# Aronszajn's intermediate Hamiltonians, which keep a few squares of a positive perturbation: 5 electrons in 4 orbitals of the methyleneamidogen radical

The methyleneamidogen radical (CH₂N, SMILES C=[N]). It lies in the yz plane. Bond lengths in Å: C–N 1.21. We keep 5 electrons in 4 localized ROHF/6-31G* orbitals of the doublet, and freeze the other 10. Filled in the mean field: 1 = sp(N), 2 = πx(C–N). Half filled: 3 = py(N). Empty: 4 = πx*(C–N). The exchange integrals (pq|pq) listed below are rounded up, to keep the repulsion positive.

H = Σ h_pq E_pq + ½ Σ (pq|rs) (E_pq E_rs − δ_qr E_ps), where E_pq = a†_p↑ a_q↑ + a†_p↓ a_q↓. It is defined by these rounded integrals, in units of 5 millihartree, with h_pq = h_qp and (pq|rs) = (qp|rs) = (rs|pq). Any others are zero.
h11 = −577, h22 = −475, h33 = −506, h44 = −406, h24 = 91
(11|11) = 153, (11|22) = 95, (11|33) = 120, (11|44) = 98, (22|22) = 103, (22|33) = 97, (22|44) = 103, (33|33) = 125, (33|44) = 97, (44|44) = 109
(12|12) = 9, (13|13) = 17, (14|14) = 12, (23|23) = 4, (24|24) = 31, (34|34) = 4
(11|24) = −35, (22|24) = −8, (33|24) = −25, (44|24) = −4
(12|14) = −9, (23|34) = −3

Proved bounds are rounded outwards, and the gaps between them come from the printed numbers. Means, estimates and other approximate numbers below are rounded one at a time, so a list of them can miss its exact total in the last digit, and one that shows as zero may just be small.

Let E be the lowest energy of 5 electrons in a doublet. The plan is to write H = B + V, where B's spectrum is known and V is positive, and then to keep just enough of V. We use the whole space to decide what to keep. But the proof needs V's action on only a few states, so it also works when there are infinitely many, provided that B has only finitely many levels, and no continuum, below E. Write n1 = E_11, T12 = E_12 + E_21 and so on.

## A trial state

H is small enough to diagonalize numerically, so we use the ground state and its energy to choose a short trial state, allowing up to nine configurations and 30 determinants in all. For an upper bound, mix these configurations, where |22↑0⟩ means a†_1↑ a†_1↓ a†_2↑ a†_2↓ a†_3↑ acting on the vacuum, and so on:
φ1 = |22↑0⟩
φ2 = |20↑2⟩
φ3 = |02↑2⟩
φ4 = |2↑↑↓⟩ − |2↑↓↑⟩
The determinant |22↑0⟩ has the energy −2·577 − 2·475 − 506 + 153 + 103 + 4·95 + 2·120 + 2·97 − 2·9 − 17 − 4 = −1579. By the Slater–Condon rules, the lower triangle of ⟨φi|H + 1579|φj⟩ is
φ1: 0
φ2: 31, 150
φ3: 12, 9, 253
φ4: 6, −7, −9, 125
Take ψ = 50 φ1 − 10 φ2 − 2 φ3 − 3 φ4. Then ⟨ψ|H + 1579|ψ⟩ = −18231 and ⟨ψ|ψ⟩ = 2622, so E ≤ −1579 − 18231/2622 ≤ −1585.95.

## Choosing the solvable part

Taking V to be the whole repulsion would leave a lowest energy of about −2736, which is far too low. So put only the repulsion of the density's fluctuation into V. That is ½ Σ (pq|rs) δE_pq δE_rs, with each δE measured from its mean in φ1, and an exact Cholesky factorization shows that it is a sum of squares. What it leaves of H is
−1388.5 − 56.5 n1 − 55.5 n2 − 22 n3 + 15 n4 − 8 T24
Squaring a_p ± a_q and its adjoint bounds each ±T_pq by n_p + n_q, by 4 − n_p − n_q, and so by 2. Use the first if φ1 has fewer than two electrons in p and q, the second if it has more, and otherwise 2. Putting those squares into V too leaves
B = −1404.5 − 56.5 n1 − 55.5 n2 − 22 n3 + 15 n4

From here on, measure energies from −1579, so that the upper bound from ψ is −6.95. With the occupations written in a row, the lowest of B's 20 doublet levels are
−71.5 for 2210, −38 for 2120, −37 for 1220, −34.5 for 2201, −1 for 2111 (two states), 0 for 1211 (two states), 32.5 for 2021
Each square that we keep will have rank one, so adding it to B can lift only one level past a given energy. So a tight bound needs a square for each level of B below E. If no level lies between E and the energy of ψ, that is four squares.

## Keeping one square

Since V = H − B is positive, the Cauchy–Schwarz inequality gives V ≥ V|ψ⟩⟨ψ|V/⟨ψ|V|ψ⟩. More generally, for several states u,
V ≥ Σ V|u_j⟩ (S⁻¹)_jk ⟨u_k|V, with S_jk = ⟨u_j|V|u_k⟩,
because the difference is (1 − R)† V (1 − R), for R = Σ |u_j⟩ (S⁻¹)_jk ⟨u_k|V. Call B plus the right-hand side H′. It acts on each u just as H does, so it is best to start with a good trial state.
For the normalized ψ, V has a mean of about 58.5, and Vψ has a length of about 64.7, with 95% of its weight on 2210 and 5.1% on 2012, leaving out any smaller parts.

The lowest levels of H′ are now about −38.00, −37.00 and −34.50. In its lowest state, the part of V that has been left out has a mean of about 71.00.

## The second square

Let w be the lowest state of H′, normalized, and V′ the part of V that is left out. Adding a state χ to the u raises the energy of w by ⟨χ|V′|w⟩²/⟨χ|V′|χ⟩, but the lowest level can't rise past the present second one. For each new square, we evaluate that formula for every configuration of up to six determinants that the u don't already span. The leading candidates are those in the top three, either by that formula or by their weight in w. Here are the leading candidates out of 20 configurations, with computed values.

|22↑0⟩: weight 0.000 in w, raises its energy by 0.00, new lowest level −38.00
|220↑⟩: weight 0.000 in w, raises its energy by 0.11, new lowest level −38.00
|2↑20⟩: weight 1.000 in w, raises its energy by 71.00, new lowest level −37.00
|202↑⟩: weight 0.000 in w, raises its energy by 3.99, new lowest level −37.00
|0↑22⟩: weight 0.000 in w, raises its energy by 0.94, new lowest level −37.58

Take χ1 = |2↑20⟩. For the normalized χ1, V has a mean of about 71.0, and Vχ1 has a length of about 74.7, with 90% of its weight on 2120, 5.2% on 2021 and 2.6% on 0122, leaving out any smaller parts.

The lowest levels of H′ are now about −37.00, −34.51 and −7.24. In its lowest state, the part of V that has been left out has a mean of about 89.00.

## The third square

|22↑0⟩: weight 0.000 in w, raises its energy by 0.00, new lowest level −37.00
|220↑⟩: weight 0.000 in w, raises its energy by 0.00, new lowest level −37.00
|↑220⟩: weight 1.000 in w, raises its energy by 89.00, new lowest level −34.51
|↑↓2↑⟩ − |↓↑2↑⟩: weight 0.000 in w, raises its energy by 2.07, new lowest level −36.10
|↑022⟩: weight 0.000 in w, raises its energy by 10.12, new lowest level −34.51

Take χ2 = |↑220⟩. For the normalized χ2, V has a mean of about 89.0, and Vχ2 has a length of about 95.3, with 87% of its weight on 1220, 11% on 1022 and 2.0% on 1121, leaving out any smaller parts.

The lowest levels of H′ are now about −34.51, −7.24 and −1.00. In its lowest state, the part of V that has been left out has a mean of about 80.21.

## The fourth square

|220↑⟩: weight 0.998 in w, raises its energy by 80.21, new lowest level −7.24
|2↑02⟩: weight 0.000 in w, raises its energy by 3.75, new lowest level −32.88
|202↑⟩: weight 0.000 in w, raises its energy by 0.32, new lowest level −34.35
|022↑⟩: weight 0.000 in w, raises its energy by 1.86, new lowest level −33.93

Take χ3 = |220↑⟩. For the normalized χ3, V has a mean of about 80.5, and Vχ3 has a length of about 84.4, with 91% of its weight on 2201, 4.6% on 2102 and 4.1% on 0221, leaving out any smaller parts.

The lowest levels of H′ are now about −7.24, −1.00 and −0.72. In its lowest state, the part of V that has been left out has a mean of about 4.51.
The lowest level is now within about 12% of the upper bound, which is our rule for stopping.

## Proving the bound

Completing squares in two different orders shows that the number of levels of H′ below L is the number of levels of B below L, less the number of negative eigenvalues of the Weinstein–Aronszajn matrix
W_jk = S_jk + ⟨u_j|V (B − L)⁻¹ V|u_k⟩.
Take L = −7.25, which has four levels of B below it. With the states as written, and not normalized, the lower triangle of W is about
ψ: −23.2
χ1: 0, −82.4
χ2: 0, 0, −164
χ3: 0, −12.5, 0, −143
Gaussian elimination in exact arithmetic, on the unrounded matrix, gives pivots of about −23, −82, −164 and −141, of which four are negative. So H′ has no level below L, and E ≥ −1579 − 7.25 = −1586.25.

## Result

So −1586.25 ≤ E ≤ −1585.95 is proved for this Hamiltonian. The window is 0.30 wide (about 1.5 millihartree), against the 6.95 by which the upper bound lies below the mean-field determinant. Diagonalizing in floating point gives E ≈ −1585.97, which isn't part of the proof.

# The same method for 5 electrons in 4 orbitals of the methyleneamidogen radical with its C–H3 and C–H4 bonds stretched to 1.95 Å

The methyleneamidogen radical (CH₂N, SMILES C=[N]), with its C–H3 and C–H4 bonds stretched from 1.10 to 1.95 Å. It lies in the yz plane. Bond lengths in Å: C–N 1.21. We keep 5 electrons in 4 localized ROHF/6-31G* orbitals of the doublet, and freeze the other 10. Filled in the mean field: 1 = sp(N), 2 = πx(C–N). Half filled: 3 = py(N) + s(H3) − s(H4). Empty: 4 = πx*(C–N). The exchange integrals (pq|pq) listed below are rounded up, to keep the repulsion positive.

H = Σ h_pq E_pq + ½ Σ (pq|rs) (E_pq E_rs − δ_qr E_ps), where E_pq = a†_p↑ a_q↑ + a†_p↓ a_q↓. It is defined by these rounded integrals, in units of 5 millihartree, with h_pq = h_qp and (pq|rs) = (qp|rs) = (rs|pq). Any others are zero.
h11 = −528, h22 = −443, h33 = −310, h44 = −366, h24 = 72
(11|11) = 153, (11|22) = 97, (11|33) = 61, (11|44) = 96, (22|22) = 105, (22|33) = 61, (22|44) = 103, (33|33) = 66, (33|44) = 61, (44|44) = 109
(12|12) = 9, (13|13) = 6, (14|14) = 12, (23|23) = 2, (24|24) = 31, (34|34) = 2
(11|24) = −35, (22|24) = −9, (33|24) = −3, (44|24) = −3
(12|14) = −9, (23|34) = −1

Let E be the lowest energy of 5 electrons in a doublet.

## A trial state

H is small enough to diagonalize numerically, so we use the ground state and its energy to choose a short trial state, allowing up to nine configurations and 30 determinants in all. For an upper bound, mix these configurations, where |22↑0⟩ means a†_1↑ a†_1↓ a†_2↑ a†_2↓ a†_3↑ acting on the vacuum, and so on:
φ1 = |22↑0⟩
φ2 = |20↑2⟩
φ3 = |02↑2⟩
φ4 = |2↑↑↓⟩ − |2↑↓↑⟩
The determinant |22↑0⟩ has the energy −2·528 − 2·443 − 310 + 153 + 105 + 4·97 + 2·61 + 2·61 − 2·9 − 6 − 2 = −1388. By the Slater–Condon rules, the lower triangle of ⟨φi|H + 1388|φj⟩ is
φ1: 0
φ2: 31, 148
φ3: 12, 9, 264
φ4: 2, −7, −9, 115
Take ψ = 50 φ1 − 10 φ2 − 2 φ3 − φ4. Then ⟨ψ|H + 1388|ψ⟩ = −17445 and ⟨ψ|ψ⟩ = 2606, so E ≤ −1388 − 17445/2606 ≤ −1394.69.

## Choosing the solvable part

Taking V to be the whole repulsion would leave a lowest energy of about −2351, which is far too low. So put only the repulsion of the density's fluctuation into V. That is ½ Σ (pq|rs) δE_pq δE_rs, with each δE measured from its mean in φ1, and an exact Cholesky factorization shows that it is a sum of squares. What it leaves of H is
−1181 − 57 n1 − 51.5 n2 − 38 n3 + 16 n4 − 8 T24
Squaring a_p ± a_q and its adjoint bounds each ±T_pq by n_p + n_q, by 4 − n_p − n_q, and so by 2. Use the first if φ1 has fewer than two electrons in p and q, the second if it has more, and otherwise 2. Putting those squares into V too leaves
B = −1197 − 57 n1 − 51.5 n2 − 38 n3 + 16 n4

From here on, measure energies from −1388, so that the upper bound from ψ is −6.69. With the occupations written in a row, the lowest of B's 20 doublet levels are
−64 for 2210, −50.5 for 2120, −45 for 1220, −10 for 2201, 3.5 for 2111 (two states), 9 for 1211 (two states), 17 for 2021
Each square that we keep will have rank one, so adding it to B can lift only one level past a given energy. So a tight bound needs a square for each level of B below E. If no level lies between E and the energy of ψ, that is four squares.

## Keeping one square

For the normalized ψ, V has a mean of about 51.8, and Vψ has a length of about 58.2, with 93% of its weight on 2210 and 6.7% on 2012, leaving out any smaller parts.

The lowest levels of H′ are now about −50.50, −45.00 and −10.00. In its lowest state, the part of V that has been left out has a mean of about 75.50.

## The second square

Here are the leading candidates out of 20 configurations, with computed values.

|22↑0⟩: weight 0.000 in w, raises its energy by 0.00, new lowest level −50.50
|220↑⟩: weight 0.000 in w, raises its energy by 0.01, new lowest level −50.50
|2↑20⟩: weight 1.000 in w, raises its energy by 75.50, new lowest level −45.00
|202↑⟩: weight 0.000 in w, raises its energy by 0.45, new lowest level −50.30
|0↑22⟩: weight 0.000 in w, raises its energy by 0.69, new lowest level −50.23

Take χ1 = |2↑20⟩. For the normalized χ1, V has a mean of about 75.5, and Vχ1 has a length of about 77.2, with 96% of its weight on 2120 and 2.4% on 0122, leaving out any smaller parts.

The lowest levels of H′ are now about −45.00, −10.02 and −6.85. In its lowest state, the part of V that has been left out has a mean of about 111.00.

## The third square

|22↑0⟩: weight 0.000 in w, raises its energy by 0.00, new lowest level −45.00
|220↑⟩: weight 0.000 in w, raises its energy by 0.00, new lowest level −45.00
|↑220⟩: weight 1.000 in w, raises its energy by 111.00, new lowest level −10.02
|↑↓2↑⟩ − |↓↑2↑⟩: weight 0.000 in w, raises its energy by 7.37, new lowest level −42.37
|↑022⟩: weight 0.000 in w, raises its energy by 7.45, new lowest level −41.71

Take χ2 = |↑220⟩. For the normalized χ2, V has a mean of about 111.0, and Vχ2 has a length of about 122.1, with 83% of its weight on 1220, 11% on 1121 and 6.4% on 1022, leaving out any smaller parts.

The lowest levels of H′ are now about −10.02, −6.85 and 3.50. In its lowest state, the part of V that has been left out has a mean of about 72.98.

## The fourth square

|220↑⟩: weight 0.999 in w, raises its energy by 72.98, new lowest level −6.85
|202↑⟩: weight 0.000 in w, raises its energy by 0.06, new lowest level −10.00
|022↑⟩: weight 0.000 in w, raises its energy by 0.22, new lowest level −9.98

Take χ3 = |220↑⟩. For the normalized χ3, V has a mean of about 73.0, and Vχ3 has a length of about 73.3, with 99% of its weight on 2201, leaving out any smaller parts.

The lowest levels of H′ are now about −6.85, 3.50 and 3.74. In its lowest state, the part of V that has been left out has a mean of about 1.38.
The lowest level is now within about 12% of the upper bound, which is our rule for stopping.

## Proving the bound

Take L = −6.85, which has four levels of B below it. With the states as written, and not normalized, the lower triangle of W is about
ψ: −9.57
χ1: 0, −50.1
χ2: 0, 0, −146
χ3: 0, −21.8, 0, −1618
Gaussian elimination in exact arithmetic, on the unrounded matrix, gives pivots of about −9.6, −50, −146 and −1608, of which four are negative. So H′ has no level below L, and E ≥ −1388 − 6.85 = −1394.85.

## Result

So −1394.85 ≤ E ≤ −1394.69 is proved for this Hamiltonian. The window is 0.16 wide (about 0.80 millihartree), against the 6.69 by which the upper bound lies below the mean-field determinant. Diagonalizing in floating point gives E ≈ −1394.71, which isn't part of the proof.

# The same method for 5 electrons in 4 orbitals of the methyleneamidogen radical with its C–H3 and C–H4 bonds stretched to 2.30 Å

The methyleneamidogen radical (CH₂N, SMILES C=[N]), with its C–H3 and C–H4 bonds stretched from 1.10 to 2.30 Å. Bond lengths in Å: C–N 1.21. We keep 5 electrons in 4 localized ROHF/6-31G* orbitals of the doublet, and freeze the other 10. Filled in the mean field: 1 = sp(N), 2 = π(C–N). Half filled: 3 = s(H3) − s(H4). Empty: 4 = π*(C–N). The exchange integrals (pq|pq) listed below are rounded up, to keep the repulsion positive.

H = Σ h_pq E_pq + ½ Σ (pq|rs) (E_pq E_rs − δ_qr E_ps), where E_pq = a†_p↑ a_q↑ + a†_p↓ a_q↓. It is defined by these rounded integrals, in units of 5 millihartree, with h_pq = h_qp and (pq|rs) = (qp|rs) = (rs|pq). Any others are zero.
h11 = −499, h22 = −418, h33 = −240, h44 = −343, h24 = 66
(11|11) = 151, (11|22) = 96, (11|33) = 39, (11|44) = 96, (22|22) = 104, (22|33) = 43, (22|44) = 103, (33|33) = 69, (33|44) = 45, (44|44) = 109
(12|12) = 9, (13|13) = 2, (14|14) = 12, (24|24) = 31
(11|24) = −34, (22|24) = −9, (33|24) = 3, (44|24) = −3
(12|14) = −9

Let E be the lowest energy of 5 electrons in a doublet.

## A trial state

H is small enough to diagonalize numerically, so we use the ground state and its energy to choose a short trial state, allowing up to nine configurations and 30 determinants in all. For an upper bound, mix these configurations, where |22↑0⟩ means a†_1↑ a†_1↓ a†_2↑ a†_2↓ a†_3↑ acting on the vacuum, and so on:
φ1 = |22↑0⟩
φ2 = |20↑2⟩
φ3 = |02↑2⟩
The determinant |22↑0⟩ has the energy −2·499 − 2·418 − 240 + 151 + 104 + 4·96 + 2·39 + 2·43 − 2·9 − 2 = −1291. By the Slater–Condon rules, the lower triangle of ⟨φi|H + 1291|φj⟩ is
φ1: 0
φ2: 31, 153
φ3: 12, 9, 268
Take ψ = 50 φ1 − 10 φ2 − 2 φ3. Then ⟨ψ|H + 1291|ψ⟩ = −16668 and ⟨ψ|ψ⟩ = 2604, so E ≤ −1291 − 16668/2604 ≤ −1297.40.

## Choosing the solvable part

Taking V to be the whole repulsion would leave a lowest energy of about −2215, which is far too low. So put only the repulsion of the density's fluctuation into V. That is ½ Σ (pq|rs) δE_pq δE_rs, with each δE measured from its mean in φ1, and an exact Cholesky factorization shows that it is a sum of squares. What it leaves of H is
−1092.5 − 53 n1 − 47 n2 − 42.5 n3 + 24 n4 − 6.5 T24
Squaring a_p ± a_q and its adjoint bounds each ±T_pq by n_p + n_q, by 4 − n_p − n_q, and so by 2. Use the first if φ1 has fewer than two electrons in p and q, the second if it has more, and otherwise 2. Putting those squares into V too leaves
B = −1105.5 − 53 n1 − 47 n2 − 42.5 n3 + 24 n4

From here on, measure energies from −1291, so that the upper bound from ψ is −6.40. With the occupations written in a row, the lowest of B's 20 doublet levels are
−57 for 2210, −52.5 for 2120, −46.5 for 1220, 9.5 for 2201, 14 for 2111 (two states), 18.5 for 2021
Each square that we keep will have rank one, so adding it to B can lift only one level past a given energy. So a tight bound needs a square for each level of B below E. If no level lies between E and the energy of ψ, that is three squares.

## Keeping one square

For the normalized ψ, V has a mean of about 44.9, and Vψ has a length of about 52.2, with 89% of its weight on 2210 and 10% on 2012, leaving out any smaller parts.

The lowest levels of H′ are now about −52.50, −46.50 and −6.48. In its lowest state, the part of V that has been left out has a mean of about 88.50.

## The second square

Here are the leading candidates out of 20 configurations, with computed values.

|22↑0⟩: weight 0.000 in w, raises its energy by 0.00, new lowest level −52.50
|220↑⟩: weight 0.000 in w, raises its energy by 0.00, new lowest level −52.50
|2↑20⟩: weight 1.000 in w, raises its energy by 88.50, new lowest level −46.50
|202↑⟩: weight 0.000 in w, raises its energy by 1.81, new lowest level −51.73
|0↑22⟩: weight 0.000 in w, raises its energy by 0.64, new lowest level −52.26

Take χ1 = |2↑20⟩. For the normalized χ1, V has a mean of about 88.5, and Vχ1 has a length of about 90.7, with 95% of its weight on 2120, 2.1% on 2021 and 1.8% on 0122, leaving out any smaller parts.

The lowest levels of H′ are now about −46.50, −6.48 and 9.50. In its lowest state, the part of V that has been left out has a mean of about 126.50.

## The third square

|22↑0⟩: weight 0.000 in w, raises its energy by 0.00, new lowest level −46.50
|220↑⟩: weight 0.000 in w, raises its energy by 0.00, new lowest level −46.50
|↑220⟩: weight 1.000 in w, raises its energy by 126.50, new lowest level −6.48
|↑↓2↑⟩ − |↓↑2↑⟩: weight 0.000 in w, raises its energy by 8.50, new lowest level −43.63
2|↑↑2↓⟩ − |↑↓2↑⟩ − |↓↑2↑⟩: weight 0.000 in w, raises its energy by 8.14, new lowest level −44.12

Take χ2 = |↑220⟩. For the normalized χ2, V has a mean of about 126.5, and Vχ2 has a length of about 139.0, with 83% of its weight on 1220, 12% on 1121 and 5.0% on 1022, leaving out any smaller parts.

The lowest levels of H′ are now about −6.48, 8.87 and 9.50. In its lowest state, the part of V that has been left out has a mean of about 0.28.
The lowest level is now within about 12% of the upper bound, which is our rule for stopping.

## Proving the bound

Take L = −6.48, which has three levels of B below it. With the states as written, and not normalized, the lower triangle of W is about
ψ: −9.10
χ1: 0, −71.4
χ2: 0, 0, −188
Gaussian elimination in exact arithmetic, on the unrounded matrix, gives pivots of about −9.1, −71 and −188, of which three are negative. So H′ has no level below L, and E ≥ −1291 − 6.48 = −1297.48.

## Result

So −1297.48 ≤ E ≤ −1297.40 is proved for this Hamiltonian. The window is 0.08 wide (about 0.40 millihartree), against the 6.4 by which the upper bound lies below the mean-field determinant. Diagonalizing in floating point gives E ≈ −1297.42, which isn't part of the proof.